Electrons at fillings 2/11, 1/3 and 4/9 of a Landau level that is 90% n = 1 and 10% n = 0, with Rytova–Keldysh screening

Spin-polarized electrons on the infinite plane are confined to a Landau level that is 90% n = 1 and 10% n = 0, with ν particles per flux quantum. Lengths are in magnetic lengths ℓ, and energies in e²/ℓ. The sheet is polarizable, with screening length 0.4. The pair potential is v(r) = ∫₀^∞ exp(−z) dz/√(r² + 0.16z²), with transform v̂(k) = 2π/(k(1 + 0.4k)). The level's form factor is F = 1 − (9/20)x, with x = k². We bound ε, the least interaction energy per particle less the uniform mean field, in this projected model.

Bounds are rounded outwards: lower ones and their terms down, and upper ones (the trial states' energies) up. Gaps and percentages come from the printed numbers.

The guiding centres Rⱼ have a structure factor s = ⟨|Σⱼ exp(ik·Rⱼ)|²⟩/N ≥ 0, averaged over angles and without the mean density's peak. Write x = k² and [f] = ∫s f exp(−x/2) dx. A particle has on average aₘ = 2ν − 2(−1)ᵐ + [Lₘ] ≥ 0 partners of relative angular momentum m, with Laguerre's Lₘ(x). The statistics make aₘ = 0 for even m. With U = (1 − (9/20)x)² v̂/(4π), ε = ε₀ + [U]/2, where ε₀ = −½∫U exp(−x/2) dx = −0.34625, rounded down. Since s ≥ 0, any W ≤ U has [W] ≤ [U]. A certificate is a W whose moment the constraints bound from below. Interval arithmetic proves each inequality for all x > 0.

Those are the pair constraints. For three-fermion operators O, ⟨O†O + OO†⟩ ≥ 0 gives matrix conditions on the same unknowns. T2 is for a pair with odd m and a hole with angular momentum j about it, up to some m + j. Its diagonal is aₘ/4 + [ψ] ≥ 1, where ψ = 2(i!/(i + l)!) xˡ Lᵢ⁽ˡ⁾(x)² exp(−x/2), i = min(m, j) and l = |m − j|. T1 is for three particles, up to some total angular momentum, and starts with 3a₁ + a₃ ≥ 16 − 16/(3ν).

ν = 2/11.
W = 0.1672L₀ + 0.0832L₁ + 0.083L₂ + 0.0312L₃ + 0.011L₄ + 0.0033L₅ = 0.3789 − 0.4033x + 0.2756x²/2 − 0.1082x³/6 + 0.0275x⁴/24 − 0.0033x⁵/120 ≤ U

x | 0.5 | 1 | 1.4 | 2 | 4 | 5.4 | 7 | 10
U | 0.3311 | 0.1080 | 0.0393 | 0.0023 | 0.0889 | 0.2280 | 0.4244 | 0.8552
W | 0.2095 | 0.0965 | 0.0391 | −0.0033 | 0.0815 | 0.2278 | 0.4115 | 0.8009

So [W] = 0.287 − 0.7578ν + 0.0832a₁ + 0.0312a₃ + 0.0033a₅, and ε ≥ −0.34625 + 0.07460 = −0.27165.

ν = 1/3. Use T2 for m = 1 and j = 2, with ψ = x(2 − x)² exp(−x/2). The optimum with pair constraints alone violates it, with a₁/4 + [ψ] = 0.767.
W = 0.0498L₀ + 0.015175L₁ + 0.0327L₂ + 0.0035L₃ + 0.0191ψ = 0.101175 − 0.091075x + 0.0432x²/2 − 0.0035x³/6 + 0.0191ψ ≤ U

x | 0.5 | 1 | 2.4 | 4 | 5.9 | 12.8
U | 0.3311 | 0.1080 | 0.0013 | 0.0889 | 0.2860 | 1.303
W | 0.0777 | 0.0427 | 0.0012 | 0.0865 | 0.2856 | 1.298

So [W] = 0.14675 − 0.20235ν + 0.0104a₁ + 0.0035a₃ + 0.0191(a₁/4 + [ψ] − 1), and ε ≥ −0.34625 + 0.03965 = −0.30660.

ν = 4/9. Use T2 for m = 1 and j = 2, with ψ = x(2 − x)² exp(−x/2). The optimum with pair constraints alone violates it, with a₁/4 + [ψ] = 0.697.
W = 0.058L₀ + 0.019L₁ + 0.036L₂ + 0.005L₃ + 0.016ψ = 0.118 − 0.106x + 0.051x²/2 − 0.005x³/6 + 0.016ψ ≤ U

x | 0.5 | 1 | 2.2 | 4 | 7.5 | 10 | 15
U | 0.3311 | 0.1080 | 0.00002 | 0.0889 | 0.4915 | 0.8552 | 1.674
W | 0.0853 | 0.0464 | −0.0002 | 0.0833 | 0.4912 | 0.8437 | 1.475

So [W] ≥ 0.07111 + 0.016(a₁/4 + [ψ] − 1) + 0.005(3a₁ + a₃ − 4), and ε ≥ −0.34625 + 0.03555 = −0.31070.

Upper bounds come from Hartree–Fock states. Uniform occupation gives νε₀, and each density wave adds its direct energy less its exchange.

State | ν = 2/11 | ν = 1/3 | ν = 4/9
uniform occupation | −0.0629 | −0.1154 | −0.1538
stripes | −0.2181 (period 5.5) | −0.2585 (period 4.9) | −0.2763 (period 4.8)
triangular Wigner crystal | −0.2535 | −0.2754 | −0.2814
triangular crystal of 2-particle bubbles | −0.1915 | −0.2639 | −0.2832
triangular crystal of 3-particle bubbles | – | −0.2326 | −0.2708

Optimized lower bounds follow, first from the pair constraints up to a given m, and last with one group of them left out.

Constraints | ν = 2/11 | ν = 1/3 | ν = 4/9 | Time
s ≥ 0 alone | −0.3463 | −0.3463 | −0.3463 | –
m ≤ 1 | −0.3463 | −0.3463 | −0.3463 | 0.04 s
m ≤ 3 | −0.2836 | −0.3094 | −0.3173 | 0.04 s
m ≤ 5 | −0.2715 | −0.3094 | −0.3165 | 0.05 s
m ≤ 7 | −0.2689 | −0.3094 | −0.3165 | 0.07 s
m ≤ 11 | −0.2685 | −0.3084 | −0.3155 | 0.07 s
m ≤ 15 | −0.2685 | −0.3080 | −0.3152 | 0.1 s
m ≤ 19 | −0.2683 | −0.3079 | −0.3152 | 0.1 s
pairs and T1 to 15 | −0.2683 | −0.3079 | −0.3082 | 0.2 s
pairs and T2 to 4 | −0.2683 | −0.3052 | −0.3123 | 0.1 s
pairs and T2 to 10 | −0.2682 | −0.2982 | −0.3064 | 0.3 s
pairs and T1 to 15 and T2 to 16 | −0.2677 | −0.2957 | −0.3041 | 1.3 s
m ≤ 19 without the statistics' zeros | −0.2685 | −0.3088 | −0.3171 | –
m ≤ 19 without aₘ ≥ 0 | −0.3005 | −0.3090 | −0.3152 | –

With gaps relative to the best trial state's gain over uniform occupation:
At ν = 2/11, −0.2677 ≤ ε ≤ −0.2535 (7.5%); T1 and T2 close 4.1% of the gap that pairs leave.
At ν = 1/3, −0.2957 ≤ ε ≤ −0.2754 (13%); T1 and T2 close 38% of the gap that pairs leave.
At ν = 4/9, −0.3041 ≤ ε ≤ −0.2832 (16%); T1 and T2 close 35% of the gap that pairs leave.

The first amplitudes at the relaxations' optima are uncertified, and 0 means under 0.0005.

m | 1 | 3 | 5 | 7
pseudopotential Vₘ | 0.412 | 0.299 | 0.228 | 0.191
ν = 2/11: aₘ with pair constraints | 0 | 0 | 0 | 0
with T1 and T2 | 0 | 0 | 0 | 0.58
in the best trial state | 0.01 | 0.09 | 0.46 | 1.09
ν = 1/3: aₘ with pair constraints | 0.12 | 0 | 5.09 | 1.21
with T1 and T2 | 0.14 | 1.10 | 2.52 | 1.39
in the best trial state | 0.28 | 1.40 | 2.08 | 1.52
ν = 4/9: aₘ with pair constraints | 0.98 | 0.06 | 5.17 | 1.71
with T1 and T2 | 0.83 | 1.52 | 2.64 | 1.65
in the best trial state | 1.26 | 1.22 | 1.97 | 2.29